Raising a lower bound with T1 and T2 operators, a few at a time: the π electrons of the molecule B=C(C)N=CC

The molecule C₄H₈BN (SMILES B=C(C)N=CC, with its heavy atoms numbered from the left). Bond lengths in Å: B–C2 1.41; N–C5 1.27. We keep 4 electrons in 4 atom-centred combinations of RHF/6-31G orbitals, and freeze the other 40. They are 1 = p(B), 2 = p(C2), 3 = p(N), 4 = p(C5).

Let a_p and b_p remove an up and a down electron from orbital p, and E_pq = a_p†a_q + b_p†b_q. Then H = Σ h_pq E_pq + ½ Σ (pq|rs) (E_pq E_rs − δ_qr E_ps) is defined by these rounded integrals, with h_pq = h_qp and (pq|rs) = (qp|rs) = (rs|pq). Any others are set to zero. That can drop small repulsion integrals. With that and the rounding, this H is only a model of the active space. Energies are in millihartree.
h11 = −924, h22 = −1210, h33 = −1353, h44 = −1099, h12 = −138, h13 = 4, h14 = 1, h23 = −132, h24 = 2, h34 = −161
(11|11) = 483, (11|22) = 305, (11|33) = 197, (11|44) = 176, (22|22) = 636, (22|33) = 331, (22|44) = 213, (33|33) = 738, (33|44) = 351, (44|44) = 612
(12|12) = 5, (23|23) = 3, (34|34) = 6
(11|12) = −6, (11|13) = 2, (11|23) = −2, (22|12) = −13, (22|13) = 3, (22|23) = −6, (22|24) = 2, (22|34) = −2, (33|12) = −4, (33|13) = 5, (33|23) = −8, (33|24) = 4, (33|34) = −16, (44|14) = 3, (44|23) = −2, (44|24) = 3, (44|34) = −10

E₀ is the lowest energy of this finite-basis H for N↑ = 2 up and N↓ = 2 down electrons. Write u_p = a_p†a_p and d_p = b_p†b_p for the occupations. ⟨H⟩ is linear in the moments, the expectation values of normal-ordered products, which make up the reduced density matrices (RDMs). As H is real, we can take the state to be real, so that a product and its adjoint have the same moment. We also average every state over exchanging up and down, so that ⟨d1⟩ = ⟨u1⟩ and so on. Minimizing ⟨H⟩ over all values of the moments that meet a chosen set of necessary conditions is a semidefinite program, and gives a lower bound (the variational 2-RDM method, or bootstrap).

The N-representability conditions that we impose are:
- Sum rules: ⟨(N↑ − 2)X⟩ = ⟨(N↓ − 2)X⟩ = 0, where X is 1, a_p†a_q or b_p†b_q.
- The square O†O has ⟨O†O⟩ ≥ 0 for every real combination O of the operators in a chosen basis, so that their moment matrix ⟨A†B⟩ is positive semidefinite. It has a block for each way of changing N↑ and N↓, up to exchanging them: a†a (with b†b and 1), a†b, aa, ba, a†a†, a†b†, a and a†. Complete blocks give the P (pair), Q (hole pair) and G (particle–hole) conditions.

For a cubic operator O, the three-body terms cancel in the anticommutator {O†, O} = O†O + OO†, which we take as its square. So ⟨{O†, O}⟩ ≥ 0 is one more condition on the same moments (Erdahl). Cubic operators in the basis get blocks of their own, with entries ⟨{A†, B}⟩. The blocks are a†aa (with b†ba) and b†aa, which if complete give the T2 condition, and aaa and baa, which give T1.

This H is small enough to diagonalize, so we do that first. To make a trial state, we take the main kets of the exact lowest state, and optimize and round their amplitudes. This trial state, which we don't normalize, gives an upper bound. In its kets, pq creates the singlet pair a_p†b_q† + a_q†b_p†, and pp creates a_p†b_p†.
ψ = 200|12 34⟩ + 171|22 34⟩ + 163|12 33⟩ + 129|11 34⟩ + 127|12 44⟩ + 115|22 44⟩ + 112|11 33⟩ + 110|22 33⟩ − 77|14 33⟩ + 63|11 44⟩ − 62|14 22⟩ − 58|24 33⟩ + 48|23 44⟩ − 46|13 22⟩ + 46|13 44⟩ − 43|14 23⟩ + 36|11 23⟩ + 36|11 24⟩ + 11|33 44⟩ + 7|11 22⟩
Its energy is U ≈ −3483.857, and its correlation energy, counted from the determinant of its most occupied natural orbitals, is 53. The orbitals hold 0.91, 1.06, 1.08 and 0.94 electrons, each rounded separately. By the gap we mean U minus the lower bound, and by a gain or loss a rise or fall of the lower bound. We also use E₀ to judge our progress and decide when to stop.

We start with every linear and quadratic operator in the basis. The bound is then −3486.308.

At each step we look for single operators or small groups that would rule out the current minimizer, and shortlist them, mainly by cheap estimates that use ψ. We try each candidate by solving again, and keep the one that raises the bound most per operator. Those that we show or work through are picked afterwards: the winner, and a sample that favours large gains and violations. Choices are made before rounding, and ties or very near ties are broken arbitrarily. Gains, losses and computed bounds follow from the rounded gaps, so a very small gain or loss shows as zero. Moments, matrix entries, weights and other diagnostics are each rounded from unrounded values, so they can disagree in the last digits, or show as zero when small. Numbers are computed in floating point unless they are called proved. Proved bounds are rounded outwards, and the windows between them come from the printed numbers, as do percentages. By the minimizer we mean the optimal moments, taken near their analytic centre if they aren't unique.

The dual solution is a certificate: it writes ⟨H⟩ as the bound plus nonnegative terms, such as weighted squares. A term's slack is its value in ψ, so the slacks add up to the gap and show where the bound, or ψ, falls short. In a tight certificate, an operator's square can therefore have a large weight only if the operator nearly annihilates ψ. A certificate's split into squares isn't unique, so squares that we quote in different places can come from different splits. If a square averages to −v at the minimizer, forcing it up to zero should raise the bound by about kv²/2, where k is its stiffness. A new operator often gains more than that, since it allows other squares too. One extra solve gives the stiffness of every square: 1/k = gᵀ(∇²Φ)⁻¹g, where g is the gradient of that average with respect to the independent moments, and Φ = −μ Σ log det is the interior-point solver's barrier, summed over the blocks and scalar inequalities, at the central path's point with μ = gap/200.

Step 1. The gap is 2.451. We try 22 candidates, and show 6.
Slack in each block or other part of the certificate, leaving out any that rounds to zero: a†a 0.82, a†b 0.29, aa 0.06, ba 0.75, a†a† 0.06, a†b† 0.47.
Terms with most slack, taking at most one from each block: the square of b2a2 − 0.82 b4a4 − 0.72 b3a3 − 0.43 b3a1 + … with weight 32 has 0.5; the square of u4 + d4 + 0.7 u3 − 1.95 + … with weight 417 has 0.34.
add | lowest eigenvector of the enlarged matrix | eigenvalue −v | eigenvector's square in ψ | k | kv²/2 | gain
b1†a4a1, b2†a3a1, b3†a2a1, b3†a4a2, b3†a4a3 | 0.7 b3†a2a1 + 0.4 b2†a3a1 − 0.4 b3†a4a3 + 0.4 b1†a4a1 + … | −0.0058 | 0.0018 | 56000 | 0.94 | 0.701
b2†a2a1, b2†a3a1, b2†a4a3, b3†a4a2, b4†a4a1 | 0.7 b2†a4a3 + 0.5 b3†a4a2 + 0.4 b4†a4a1 − 0.4 b2†a2a1 + … | −0.0062 | 0.0016 | 57000 | 1.1 | 0.777
b2†a2a1, b2†a4a3, b3†a4a2, b4†a4a1 | 0.7 b2†a4a3 + 0.5 b3†a4a2 + 0.4 b4†a4a1 − 0.4 b2†a2a1 | −0.0052 | 0.0025 | 48000 | 0.65 | 0.488
b2a2a1, b3a3a1, b4a3a2, b2a4a2, b2a4a3 | 0.7 b2a2a1 − 0.5 b3a3a1 + 0.4 b4a3a2 − 0.4 b2a4a3 + … | −0.0062 | 0.0016 | 57000 | 1.1 | 0.777
b2a2a1, b3a3a1, b4a3a2, b1a4a3, b2a4a3 | 0.7 b2a2a1 − 0.5 b3a3a1 + 0.4 b4a3a2 − 0.4 b2a4a3 + … | −0.0059 | 0.0018 | 60000 | 1.0 | 0.768
b2a2a1, b3a3a1, b4a3a2, b2a4a3 | 0.7 b2a2a1 − 0.5 b3a3a1 + 0.4 b4a3a2 − 0.4 b2a4a3 | −0.0052 | 0.0025 | 48000 | 0.65 | 0.488
We keep b2†a2a1, b2†a3a1, b2†a4a3, b3†a4a2 and b4†a4a1. To see why b3†a4a2 and b4†a4a1 go together, note that (b3†a4a2)†|12 33⟩ = −(b4†a4a1)†|22 34⟩. These kets have amplitudes 163 and 171 in ψ, so they cancel in the adjoint of b3†a4a2 + 0.95 b4†a4a1. Its square averages to 0.055 in ψ, against 0.17 for b3†a4a2 alone. The new certificate has b4†a4a1 in the square of b2†a4a3 − 0.69 b2†a2a1 + 0.55 b3†a4a2 + 0.47 b4†a4a1 + …, with weight 107.

Step 2. The gap is 1.674. We try 25 candidates, and show 7.
Terms with most slack: the square of a3†b3† − 0.58 a4†b4† − 0.57 a2†b2† − 0.25 a2†b4† + … with weight 62 has 0.23; the square of b2a2 − 0.67 b4a4 − 0.59 b3a3 − 0.36 b2a1 + … with weight 28 has 0.20.
(a) The minimizer has ⟨d2a2†a4⟩ = −0.003 (0.002 in ψ; coefficient 8 in ⟨H⟩, counting every term with this moment) and ⟨a2†b4†b2a4⟩ = −0.031 (−0.027 in ψ; coefficient 0 in ⟨H⟩). For A = b2†a2a1, B = b2†a4a1, C = b3†a4a2 and D = b4†a4a1,
⟨{A†, A}⟩ = ⟨u2⟩ + ⟨u1u2⟩ − ⟨u1d2⟩ − ⟨u2d2⟩ = 0.0293
⟨{A†, B}⟩ = ⟨u1a2†a4⟩ − ⟨d2a2†a4⟩ = 0.0594, ⟨{B†, B}⟩ = ⟨u2⟩ + ⟨u1u4⟩ − ⟨u1d2⟩ − ⟨u2d4⟩ = 0.1371
⟨{A†, C}⟩ = ⟨a1†b3†b2a4⟩ = −0.0368, ⟨{B†, C}⟩ = −⟨a1†b3†b2a2⟩ = −0.0689, ⟨{C†, C}⟩ = ⟨u3⟩ + ⟨u2u4⟩ − ⟨u2d3⟩ − ⟨u3d4⟩ = 0.167
⟨{A†, D}⟩ = −⟨a2†b4†b2a4⟩ = 0.0313, ⟨{B†, D}⟩ = ⟨a2†a4⟩ − ⟨d1a2†a4⟩ − ⟨d4a2†a4⟩ = 0.0203, ⟨{C†, D}⟩ = −⟨a1†b3†b4a2⟩ = −0.1954, ⟨{D†, D}⟩ = ⟨u4⟩ + ⟨u1u4⟩ − ⟨u1d4⟩ − ⟨u4d4⟩ = 0.279
So O = A − 0.7B − 0.6C − 0.5D has ⟨{O†, O}⟩ = −0.0049, against 0.0050 in ψ.
Adding b2†a4a1 would give the enlarged matrix the lowest eigenvalue −0.0027, whose eigenvector's square has stiffness 90000, which suggests a gain of 0.33. It gains 0.228.
(b) The minimizer has ⟨u2d4⟩ = 0.2409 (0.2390 in ψ) and ⟨a1†b3†b2a2⟩ = 0.0689 (0.0679 in ψ; coefficient 0 in ⟨H⟩). For A = b2†a4a3, B = b1†a4a2 and C = b3†a4a2,
⟨{A†, A}⟩ = ⟨u2⟩ − ⟨u2d3⟩ − ⟨u2d4⟩ + ⟨u3u4⟩ = 0.0301
⟨{A†, B}⟩ = −⟨a1†b3†b2a2⟩ = −0.0689, ⟨{B†, B}⟩ = ⟨u1⟩ − ⟨u1d2⟩ − ⟨u1d4⟩ + ⟨u2u4⟩ = 0.161
⟨{A†, C}⟩ = −⟨a2†b2†b3a3⟩ = −0.0248, ⟨{B†, C}⟩ = ⟨a1†a3⟩ − ⟨d2a1†a3⟩ − ⟨d4a1†a3⟩ = 0.016, ⟨{C†, C}⟩ = ⟨u3⟩ + ⟨u2u4⟩ − ⟨u2d3⟩ − ⟨u3d4⟩ = 0.17
So O = A + 0.4B + 0.1C has ⟨{O†, O}⟩ = −0.0012, against 0.00017 in ψ.
Adding b1†a4a2 would give eigenvalue −0.0018 and stiffness 84000, so we expect 0.14. It gains 0.244.
Gains from other candidates: b1†a3a2 → 0.035; b3†a2a1 → 0.052; b3†a3a2 and b4†a3a1 → 0.086; b4†a2a1 → 0.170; b4†a4a2 → 0.028.
We keep b1†a4a2, which takes two electrons from p(C2) and p(C5) and puts one into p(B). Note that b2†a4a3|14 33⟩ = b1†a4a2|22 34⟩. These kets have amplitudes −77 and 171 in ψ, so they cancel in b2†a4a3 + 0.45 b1†a4a2. Its square averages to 0.0021 in ψ, against 0.030 for b2†a4a3 alone. The new certificate has b1†a4a2 in the square of b2†a4a3 + 0.49 b1†a4a2 + 0.21 b2†a2a1 + 0.09 b3†a4a2 + …, with weight 235.

Step 3. The gap is 1.430. We try 24 candidates, and show 11.
(a) The minimizer has ⟨a2†b3†b2a3⟩ = 0.059 (0.053 in ψ; coefficient 6 in ⟨H⟩). For A = b2†a2a1, B = b3†a3a1 and C = b4†a4a1,
⟨{A†, A}⟩ = ⟨u2⟩ + ⟨u1u2⟩ − ⟨u1d2⟩ − ⟨u2d2⟩ = 0.0291
⟨{A†, B}⟩ = −⟨a2†b3†b2a3⟩ = −0.0595, ⟨{B†, B}⟩ = ⟨u3⟩ + ⟨u1u3⟩ − ⟨u1d3⟩ − ⟨u3d3⟩ = 0.3632
⟨{A†, C}⟩ = −⟨a2†b4†b2a4⟩ = 0.0293, ⟨{B†, C}⟩ = −⟨a3†b4†b3a4⟩ = −0.3065, ⟨{C†, C}⟩ = ⟨u4⟩ + ⟨u1u4⟩ − ⟨u1d4⟩ − ⟨u4d4⟩ = 0.2792
So O = A + B + C has ⟨{O†, O}⟩ = −0.0019, against 0 in ψ.
Adding b3†a3a1 would give eigenvalue −0.00092 and stiffness 130000, so we expect 0.055. It gains 0.061.
(b) The minimizer has ⟨d2a2†a4⟩ = −0.003 (0.002 in ψ; coefficient 8 in ⟨H⟩) and ⟨d2a1†a3⟩ = 0.011 (0.007 in ψ; coefficient 12 in ⟨H⟩). For A = b2†a2a1, B = b2†a4a1, C = b1†a4a2 and D = b2†a3a2,
⟨{A†, A}⟩ = ⟨u2⟩ + ⟨u1u2⟩ − ⟨u1d2⟩ − ⟨u2d2⟩ = 0.0291
⟨{A†, B}⟩ = ⟨u1a2†a4⟩ − ⟨d2a2†a4⟩ = 0.0595, ⟨{B†, B}⟩ = ⟨u2⟩ + ⟨u1u4⟩ − ⟨u1d2⟩ − ⟨u2d4⟩ = 0.1364
⟨{A†, C}⟩ = ⟨a1†b1†b4a2⟩ = −0.0514, ⟨{B†, C}⟩ = −⟨a1†b1†b2a2⟩ = −0.1336, ⟨{C†, C}⟩ = ⟨u1⟩ − ⟨u1d2⟩ − ⟨u1d4⟩ + ⟨u2u4⟩ = 0.1621
⟨{A†, D}⟩ = −⟨u2a1†a3⟩ + ⟨d2a1†a3⟩ = 0.0795, ⟨{B†, D}⟩ = ⟨a1†a4†a3a2⟩ = 0.1735, ⟨{C†, D}⟩ = −⟨a1†b3†b4a2⟩ = −0.1960, ⟨{D†, D}⟩ = ⟨u2⟩ + ⟨u2u3⟩ − ⟨u2d2⟩ − ⟨u2d3⟩ = 0.273
So O = A − 0.5B − 0.45C − 0.3D has ⟨{O†, O}⟩ = −0.0013, against 0.0025 in ψ.
Adding b2†a4a1 and b2†a3a2 would give eigenvalue −0.0033 and stiffness 91000, so we expect 0.50. They gain 0.551, and separately they gain 0.184 and 0.183.
Gains from other candidates: b1†a3a1 → 0.066; b1†a3a2 → 0.032; b2†a4a1 → 0.184; b2†a3a2 → 0.183; b2†a3a2 and b4†a4a3 → 0.351; b3†a2a1 → 0.045; b3†a3a2 → 0.039; b3†a4a3 → 0.024; b4†a2a1 → 0.144.
We keep b2†a4a1 and b2†a3a2. Note that (b2†a2a1)†|24 33⟩ = −(b2†a3a2)†|12 34⟩. These kets have amplitudes −58 and 200 in ψ, so they cancel in the adjoint of b2†a2a1 − 0.29 b2†a3a2. Its square averages to 0.0053 in ψ, against 0.026 for b2†a2a1 alone. The new certificate has b2†a3a2 in the square of b2†a2a1 − 0.46 b2†a4a1 − 0.39 b3†a4a2 − 0.25 b2†a3a2 + 0.08 b2†a4a3 + …, with weight 187, and its cross terms with b2†a3a2 supply 7.4 of the coefficient 16 of ⟨u3a2†a4⟩ in ⟨H⟩.

Step 4. The gap is 0.879. We try 23 candidates, and show 7.
Slack by part: a†a 0.37, a†b 0.11, ba 0.19, a†b† 0.09, b†aa 0.12.
Terms with most slack: the square of u4 + d4 + 0.93 u3 − 2.35 + … with weight 268 has 0.15; the square of b1a1 − 0.97 b2a2 − 0.27 b3a3 + 0.19 b4a2 + … with weight 90 has 0.15.
(a) The minimizer has ⟨d3a1†a3⟩ = 0.0176 (0.0185 in ψ; coefficient 20 in ⟨H⟩) and ⟨a1†b1†b4a2⟩ = −0.0523 (−0.0494 in ψ; coefficient 0 in ⟨H⟩). For A = b1†a4a3, B = b3†a4a3, C = b3†a4a1 and D = b2†a3a1,
⟨{A†, A}⟩ = ⟨u1⟩ − ⟨u1d3⟩ − ⟨u1d4⟩ + ⟨u3u4⟩ = 0.01900
⟨{A†, B}⟩ = ⟨a1†a3⟩ − ⟨d3a1†a3⟩ − ⟨d4a1†a3⟩ = 0.00880, ⟨{B†, B}⟩ = ⟨u3⟩ + ⟨u3u4⟩ − ⟨u3d3⟩ − ⟨u3d4⟩ = 0.0259
⟨{A†, C}⟩ = −⟨a1†b1†b3a3⟩ = 0.00735, ⟨{B†, C}⟩ = ⟨u4a1†a3⟩ − ⟨d3a1†a3⟩ = 0.0532, ⟨{C†, C}⟩ = ⟨u3⟩ + ⟨u1u4⟩ − ⟨u1d3⟩ − ⟨u3d4⟩ = 0.1337
⟨{A†, D}⟩ = ⟨a1†b1†b4a2⟩ = −0.05226, ⟨{B†, D}⟩ = ⟨a1†b3†b2a4⟩ = −0.0335, ⟨{C†, D}⟩ = −⟨a2†b4†b3a3⟩ = −0.0670, ⟨{D†, D}⟩ = ⟨u2⟩ + ⟨u1u3⟩ − ⟨u1d2⟩ − ⟨u2d3⟩ = 0.1742
So O = A − 0.7B + 0.4C + 0.3D has ⟨{O†, O}⟩ = −0.00084, against 0.0027 in ψ.
Adding b1†a4a3, b3†a4a1 and b3†a4a3 would give eigenvalue −0.0019 and stiffness 100000, so we expect 0.18. They gain 0.364, and separately they gain 0.049, 0.002 and 0.010.
(b) The minimizer has ⟨a2†b4†b2a4⟩ = −0.0239 (−0.0269 in ψ; coefficient 0 in ⟨H⟩) and ⟨u1u4⟩ = 0.1691 (0.1722 in ψ). For A = b2†a2a1, B = b3†a3a1 and C = b4†a4a1,
⟨{A†, A}⟩ = ⟨u2⟩ + ⟨u1u2⟩ − ⟨u1d2⟩ − ⟨u2d2⟩ = 0.0277
⟨{A†, B}⟩ = −⟨a2†b3†b2a3⟩ = −0.0535, ⟨{B†, B}⟩ = ⟨u3⟩ + ⟨u1u3⟩ − ⟨u1d3⟩ − ⟨u3d3⟩ = 0.3655
⟨{A†, C}⟩ = −⟨a2†b4†b2a4⟩ = 0.0239, ⟨{B†, C}⟩ = −⟨a3†b4†b3a4⟩ = −0.3064, ⟨{C†, C}⟩ = ⟨u4⟩ + ⟨u1u4⟩ − ⟨u1d4⟩ − ⟨u4d4⟩ = 0.2769
So O = A + B + C has ⟨{O†, O}⟩ = −0.0019, against 0 in ψ.
Adding b3†a3a1 would give eigenvalue −0.0011 and stiffness 140000, so we expect 0.085. It gains 0.112.
Gains from other candidates: b1†a2a1 → 0.002; b1†a3a1 → 0.034; b1†a4a1 → 0.095; b2†a4a2 and b4†a3a2 → 0.092; b4†a2a1 → 0.026.
We keep b1†a4a3, b3†a4a1 and b3†a4a3.

Step 5. The gap is 0.515. We try 20 candidates, and show 9.
Terms with most slack: the square of b1†a4a3 − 0.66 b3†a4a3 + 0.41 b3†a4a1 + 0.39 b1†a4a2 + … with weight 98 has 0.08; the square of u2 − d2 + 0.76 a1†a2 − 0.76 b1†b2 + … with weight 41 has 0.07; the square of b1a1 + 0.32 b3a3 − 0.27 b4a4 − 0.24 b2a1 + … with weight 68 has 0.06.
(a) The minimizer has ⟨a2†b4†b2a4⟩ = −0.0254 (−0.0269 in ψ; coefficient 0 in ⟨H⟩) and ⟨u1u4⟩ = 0.1694 (0.1722 in ψ). For A = b2†a2a1, B = b3†a3a1 and C = b4†a4a1,
⟨{A†, A}⟩ = ⟨u2⟩ + ⟨u1u2⟩ − ⟨u1d2⟩ − ⟨u2d2⟩ = 0.02579
⟨{A†, B}⟩ = −⟨a2†b3†b2a3⟩ = −0.05267, ⟨{B†, B}⟩ = ⟨u3⟩ + ⟨u1u3⟩ − ⟨u1d3⟩ − ⟨u3d3⟩ = 0.36608
⟨{A†, C}⟩ = −⟨a2†b4†b2a4⟩ = 0.02535, ⟨{B†, C}⟩ = −⟨a3†b4†b3a4⟩ = −0.30720, ⟨{C†, C}⟩ = ⟨u4⟩ + ⟨u1u4⟩ − ⟨u1d4⟩ − ⟨u4d4⟩ = 0.27675
So O = A + B + C has ⟨{O†, O}⟩ = −0.00042, against 0 in ψ.
Adding b3†a3a1 would give eigenvalue −0.0010 and stiffness 140000, so we expect 0.070. It gains 0.120.
(b) The minimizer has ⟨u1d4⟩ = 0.2402 (0.2381 in ψ) and ⟨a1†b2†b3a2⟩ = 0.0768 (0.0748 in ψ; coefficient 0 in ⟨H⟩). For A = b1†a4a3, B = b2†a4a2, C = b3†a4a3 and D = b2†a4a1,
⟨{A†, A}⟩ = ⟨u1⟩ − ⟨u1d3⟩ − ⟨u1d4⟩ + ⟨u3u4⟩ = 0.01824
⟨{A†, B}⟩ = −⟨a1†b2†b3a2⟩ = −0.07676, ⟨{B†, B}⟩ = ⟨u2⟩ + ⟨u2u4⟩ − ⟨u2d2⟩ − ⟨u2d4⟩ = 0.3589
⟨{A†, C}⟩ = ⟨a1†a3⟩ − ⟨d3a1†a3⟩ − ⟨d4a1†a3⟩ = 0.00712, ⟨{B†, C}⟩ = −⟨a2†b3†b2a3⟩ = −0.05267, ⟨{C†, C}⟩ = ⟨u3⟩ + ⟨u3u4⟩ − ⟨u3d3⟩ − ⟨u3d4⟩ = 0.0246
⟨{A†, D}⟩ = −⟨a1†b1†b3a2⟩ = −0.00160, ⟨{B†, D}⟩ = ⟨u4a1†a2⟩ − ⟨d2a1†a2⟩ = −0.0423, ⟨{C†, D}⟩ = −⟨a1†b3†b2a3⟩ = 0.0026, ⟨{D†, D}⟩ = ⟨u2⟩ + ⟨u1u4⟩ − ⟨u1d2⟩ − ⟨u2d4⟩ = 0.140
So O = A + 0.26B + 0.26C + 0.1D has ⟨{O†, O}⟩ = −0.00015, against 0.00046 in ψ.
Adding b2†a4a2 would give eigenvalue −0.0011 and stiffness 130000, so we expect 0.079. It gains 0.164.
Gains from other candidates: b1†a2a1 → 0.039; b1†a3a1 → 0.050; b3†a2a1 → 0.092; b3†a3a2 → 0.079; b4†a3a1 → 0.094; b4†a3a2 → 0.100; b4†a4a2 → 0.101.
We keep b2†a4a2, which takes two electrons from p(C2) and p(C5) and puts one into p(C2). Note that b1†a4a3|24 33⟩ = b2†a4a2|12 34⟩. These kets have amplitudes −58 and 200 in ψ, so they cancel in b1†a4a3 + 0.29 b2†a4a2. Its square averages to 0.0044 in ψ, against 0.018 for b1†a4a3 alone. The new certificate has b2†a4a2 in the square of b1†a4a3 + 0.27 b2†a4a1 + 0.26 b1†a4a2 + 0.17 b2†a4a2 + …, with weight 294, and its cross terms with b2†a4a2 supply all of the coefficient −52 of ⟨d2a1†a2⟩ in ⟨H⟩.

Step 6. The gap is 0.351. We try 20 candidates, and show 8.
Slack by part: a†a 0.176, a†b 0.043, ba 0.040, a†b† 0.065, b†aa 0.027.
Terms with most slack: the square of u2 − d2 + 0.82 a3†a4 − 0.82 b3†b4 + … with weight 18 has 0.05; the square of a3†b4† − a4†b3† + 0.86 a1†b2† − 0.86 a2†b1† + … with weight 7.4 has 0.033.
add | eigenvector | −v | in ψ | k | kv²/2 | gain
b1†a4a1 | 0.5 b1†a4a1 + 0.4 b2†a4a2 − 0.4 b2†a4a3 − 0.3 b1†a4a2 + … | −0.00089 | 0.000087 | 94000 | 0.037 | 0.063
b1†a3a2 | 0.6 b2†a3a1 + 0.5 b1†a3a2 + 0.3 b3†a4a1 − 0.2 b1†a4a2 + … | −0.00052 | 0.000075 | 400000 | 0.054 | 0.070
b3†a3a1 | 0.5 b2†a4a3 − 0.5 b2†a4a1 − 0.4 b3†a3a1 − 0.4 b4†a4a1 + … | −0.00086 | 0.000041 | 210000 | 0.078 | 0.109
b3†a3a2 | 0.7 b3†a4a3 − 0.5 b1†a4a2 − 0.3 b2†a4a1 − 0.1 b3†a3a2 + … | −0.00040 | 0.000003 | 280000 | 0.022 | 0.032
b3†a3a2, b4†a4a2 | 0.7 b3†a4a3 + 0.4 b4†a4a2 + 0.4 b3†a3a2 + 0.3 b1†a4a3 + … | −0.0013 | 0.00004 | 140000 | 0.12 | 0.151
b4†a2a1 | 0.7 b4†a2a1 − 0.5 b1†a4a2 − 0.4 b2†a4a1 − 0.2 b2†a2a1 + … | −0.00052 | 0.000035 | 120000 | 0.016 | 0.034
b4†a4a2 | 0.9 b3†a4a3 − 0.3 b1†a4a2 − 0.2 b2†a4a1 + 0.1 b4†a4a2 + … | −0.00071 | 0.000003 | 220000 | 0.055 | 0.065
b4†a4a3 | 0.7 b4†a4a3 + 0.4 b3†a4a2 + 0.4 b3†a4a3 + 0.2 b2†a3a2 + … | −0.00088 | 0.000030 | 150000 | 0.058 | 0.070
We keep b3†a3a1, which takes two electrons from p(B) and p(N) and puts one into p(N). Note that (b4†a4a1)†|12 34⟩ = −(b3†a3a1)†|12 34⟩. So this ket of ψ is annihilated by the adjoint of b4†a4a1 + b3†a3a1. Its square averages to 0.026 in ψ, against 0.28 for b4†a4a1 alone. The new certificate has b3†a3a1 in the square of b2†a4a1 + 0.98 b3†a3a1 + 0.97 b4†a4a1 + 0.84 b1†a4a2 + …, with weight 63.

Step 7. The gap is 0.242. We try 19 candidates.
As a check, we then solve for each operator not yet in block b†aa, with these gains: b1†a2a1 → 0.019; b1†a3a1 → 0.027; b1†a4a1 → 0.025; b1†a3a2 → 0.036; b3†a2a1 → 0.022; b3†a3a2 → 0.056; b4†a2a1 → 0.013; b4†a3a1 → 0.034; b4†a3a2 → 0.016; b4†a4a2 → 0.059; b4†a4a3 → 0.041.
The best of these is also the best of our candidates. We keep b4†a4a2, which takes two electrons from p(C2) and p(C5) and puts one into p(C5). The new certificate has b4†a4a2 in the square of b3†a4a3 − 0.23 b1†a4a3 − 0.21 b1†a4a2 + 0.14 b4†a4a2 + …, with weight 197, and its cross terms with b4†a4a2 supply all of the coefficient 12 of ⟨d4a1†a4⟩ in ⟨H⟩.

Step 8. The gap is 0.183. We try 18 candidates, and show 7.
Slack by part: a†a 0.098, a†b 0.039, ba 0.017, a†b† 0.015, b†aa 0.014.
Terms with most slack: the square of u3 + d3 − 0.48 a3†a4 − 0.75 + … with weight 150 has 0.041; the square of a2†b2 + 0.75 a1†b2 − 0.7 a2†b1 + 0.65 a4†b4 + … with weight 63 has 0.023.
(a) The minimizer has ⟨a2†b3†b2a3⟩ = 0.0537 (0.0526 in ψ; coefficient 6 in ⟨H⟩) and ⟨u1d4⟩ = 0.2396 (0.2381 in ψ). For A = b1†a4a1, B = b2†a4a2 and C = b3†a4a3,
⟨{A†, A}⟩ = ⟨u1⟩ + ⟨u1u4⟩ − ⟨u1d1⟩ − ⟨u1d4⟩ = 0.27064
⟨{A†, B}⟩ = −⟨a1†b2†b1a2⟩ = −0.30048, ⟨{B†, B}⟩ = ⟨u2⟩ + ⟨u2u4⟩ − ⟨u2d2⟩ − ⟨u2d4⟩ = 0.35559
⟨{A†, C}⟩ = −⟨a1†b3†b1a3⟩ = 0.02821, ⟨{B†, C}⟩ = −⟨a2†b3†b2a3⟩ = −0.05369, ⟨{C†, C}⟩ = ⟨u3⟩ + ⟨u3u4⟩ − ⟨u3d3⟩ − ⟨u3d4⟩ = 0.02510
So O = A + B + C has ⟨{O†, O}⟩ = −0.00059, against 0 in ψ.
Adding b1†a4a1 would give eigenvalue −0.00049 and stiffness 97000, so we expect 0.012. It gains 0.017.
(b) The minimizer has ⟨d3a2†a4⟩ = −0.00836 (−0.00805 in ψ; coefficient 16 in ⟨H⟩). For A = b3†a2a1, B = b3†a4a1, C = b3†a4a3 and D = b4†a4a2,
⟨{A†, A}⟩ = ⟨u3⟩ + ⟨u1u2⟩ − ⟨u1d3⟩ − ⟨u2d3⟩ = 0.03153
⟨{A†, B}⟩ = ⟨u1a2†a4⟩ − ⟨d3a2†a4⟩ = 0.06470, ⟨{B†, B}⟩ = ⟨u3⟩ + ⟨u1u4⟩ − ⟨u1d3⟩ − ⟨u3d4⟩ = 0.13548
⟨{A†, C}⟩ = ⟨a1†a2†a4a3⟩ = 0.02331, ⟨{B†, C}⟩ = ⟨u4a1†a3⟩ − ⟨d3a1†a3⟩ = 0.05156, ⟨{C†, C}⟩ = ⟨u3⟩ + ⟨u3u4⟩ − ⟨u3d3⟩ − ⟨u3d4⟩ = 0.0251
⟨{A†, D}⟩ = ⟨a1†b4†b3a4⟩ = −0.0939, ⟨{B†, D}⟩ = −⟨a1†b4†b3a2⟩ = −0.1821, ⟨{C†, D}⟩ = −⟨a2†b3†b4a3⟩ = −0.0758, ⟨{D†, D}⟩ = ⟨u4⟩ + ⟨u2u4⟩ − ⟨u2d4⟩ − ⟨u4d4⟩ = 0.376
So O = A − 0.5B + 0.3C + 0.07D has ⟨{O†, O}⟩ = −0.00026, against 0.00019 in ψ.
Adding b3†a2a1 would give eigenvalue −0.00037 and stiffness 340000, so we expect 0.023. It gains 0.030.
Gains from other candidates: b1†a2a1 → 0.004; b1†a2a1, b1†a3a1 and b1†a4a1 → 0.057; b1†a3a1 → 0.025; b1†a3a2 → 0.010; b4†a2a1 → 0.005.
We keep b3†a2a1, which takes two electrons from p(B) and p(C2) and puts one into p(N).

Step 9. The gap is 0.153. We try 12 candidates, and show 6.
add | eigenvector | −v | in ψ | k | kv²/2 | gain
b1†a3a1 | 0.6 b2†a3a2 + 0.5 b1†a3a1 − 0.3 b1†a4a3 + 0.2 b3†a4a3 + … | −0.00035 | 0.000016 | 220000 | 0.013 | 0.021
b1†a4a1 | 0.6 b1†a4a1 − 0.5 b2†a4a3 + 0.4 b2†a4a2 − 0.2 b1†a4a2 + … | −0.00062 | 0.000013 | 130000 | 0.025 | 0.032
b1†a3a2 | 0.5 b2†a3a1 + 0.5 b1†a3a2 + 0.4 b1†a4a3 + 0.3 b3†a4a3 + … | −0.00017 | 0.000004 | 670000 | 0.010 | 0.019
b3†a3a2 | 0.5 b3†a3a2 + 0.4 b2†a4a1 + 0.4 b1†a4a3 + 0.4 b4†a4a2 + … | −0.000074 | 0.0000088 | 540000 | 0.001 | 0.009
b4†a2a1 | 0.7 b4†a2a1 − 0.4 b2†a2a1 − 0.3 b3†a2a1 + 0.2 b3†a4a2 + … | −0.00027 | 0.000004 | 160000 | 0.006 | 0.022
b4†a3a1 | 0.6 b4†a3a1 + 0.4 b3†a4a1 − 0.4 b2†a2a1 + 0.4 b2†a4a3 + … | −0.00018 | 0.000003 | 320000 | 0.005 | 0.018
We keep b1†a4a1, which takes two electrons from p(B) and p(C5) and puts one into p(B).

With 16 operators added, the bound is −3483.978 and the gap is 0.121. We stop here, because little is left to gain in this way.

To judge what completing one block would gain, we can add up kv²/2 over the negative eigenvectors that it would have at the last minimizer:
block | lowest eigenvalue | Σ kv²/2 | gain
a†aa | −0.00059 | 0.19 | 0.116
b†aa | −0.00044 | 0.047 | 0.074
aaa | 0 | 0 | 0.000
baa | −0.00044 | 0.047 | 0.074
Completing every cubic block would leave a gap of 0.005.

To see which of the first 8 choices still matter, we take each out of the final basis in turn:
operators | gain when added | loss if removed now
b2†a2a1, b2†a3a1, b2†a4a3, b3†a4a2, b4†a4a1 | 0.777 | 1.024
b1†a4a2 | 0.244 | 0.228
b2†a4a1, b2†a3a2 | 0.551 | 0.396
b1†a4a3, b3†a4a1, b3†a4a3 | 0.364 | 0.458
b2†a4a2 | 0.164 | 0.035
b3†a3a1 | 0.109 | 0.038
b4†a4a2 | 0.059 | 0.073
b3†a2a1 | 0.030 | 0.045

A cheaper search takes the candidate with the highest score per operator at each step, without trying the others. Let −v be the lowest eigenvalue that the candidate's block would have at the minimizer, and s the average in ψ of that eigenvector's square. From the same start, each score picks up to 13 operators, and stops sooner if it finds no candidate that fits. These are its picks, and the gap after each:
By the violation v: b2†a2a1, b2†a4a3, b3†a4a2 and b4†a4a1 → 1.963; b2†a4a1 → 1.613; b4†a2a1 → 1.426; b3†a3a1 → 1.261; b1†a4a3 → 1.131; b2†a3a2 → 0.687; b1†a4a2 → 0.589; b1†a4a1 → 0.504; b2†a4a2 and b4†a4a2 → 0.394.
By the relative violation v/(v + s): b4†a3a2 and b4†a4a3 → 2.301; b2†a3a2 → 2.039; b2†a4a1 → 1.891; b1†a3a1 → 1.822; b1†a4a2 → 1.538; b2†a4a3 → 1.294; b2†a2a1 → 1.133; b2†a4a2 → 1.066; b4†a2a1 → 0.880; b3†a3a1 → 0.691; b4†a4a1 → 0.592; b3†a4a3 → 0.479.
By their product v²/(v + s): b2†a2a1, b2†a4a3, b3†a4a2 and b4†a4a1 → 1.963; b2†a4a1 → 1.613; b4†a2a1 → 1.426; b3†a3a1 → 1.261; b1†a4a3 → 1.131; b2†a3a2 → 0.687; b1†a4a2 → 0.589; b1†a4a1 → 0.504; b2†a4a2 and b4†a4a2 → 0.394.
By the estimate kv²/2, capped at gap × v/(v + s): b2†a2a1, b2†a4a3, b3†a4a2 and b4†a4a1 → 1.963; b2†a4a1 → 1.613; b1†a4a3 → 1.370; b2†a3a2 → 1.069; b1†a4a2 → 0.854; b3†a3a1 → 0.707; b1†a4a1 → 0.589; b2†a3a1, b2†a4a2 and b3†a4a1 → 0.259.
The search above, which also tried larger groups, left 0.242 after 13 operators.

The sum-of-squares certificate for the conditions that we chose, rounded to rational numbers and verified in exact arithmetic, proves E₀ ≥ −3483.979. These are some of its main squares:
weight | operator | slack
433 | b2†a4a3 + 0.26 b1†a4a2 + 0.2 b1†a4a3 + 0.15 b3†a4a2 + … | 0.002
344 | b1†a4a3 + 0.42 b4†a4a1 + 0.33 b3†a3a1 + 0.19 b2†a4a2 + … | 0.001
239 | b3†a4a3 + 0.25 b2†a4a2 − 0.23 b3†a4a1 + 0.22 b3†a2a1 + … | 0.001
160 | b2†a4a1 + 0.97 b1†a4a2 − 0.4 b2†a2a1 + 0.25 b3†a4a2 + … | 0.0005
156 | b3†a2a1 − 0.34 b3†a4a1 + 0.31 b1†a4a1 − 0.23 b4†a4a1 + … | 0.001
28 | b1†a4a1 − 0.94 b4†a4a1 + 0.81 b2†a4a2 − 0.61 b3†a3a1 + … | 0.001

With the trial state, we have proved −3483.979 ≤ E₀ ≤ −3483.857, a window of 0.122, or 0.23% of ψ's correlation energy. Our earlier diagonalization gave E₀ ≈ −3483.862, so the lower bound is off by 0.117 and the upper by 0.005.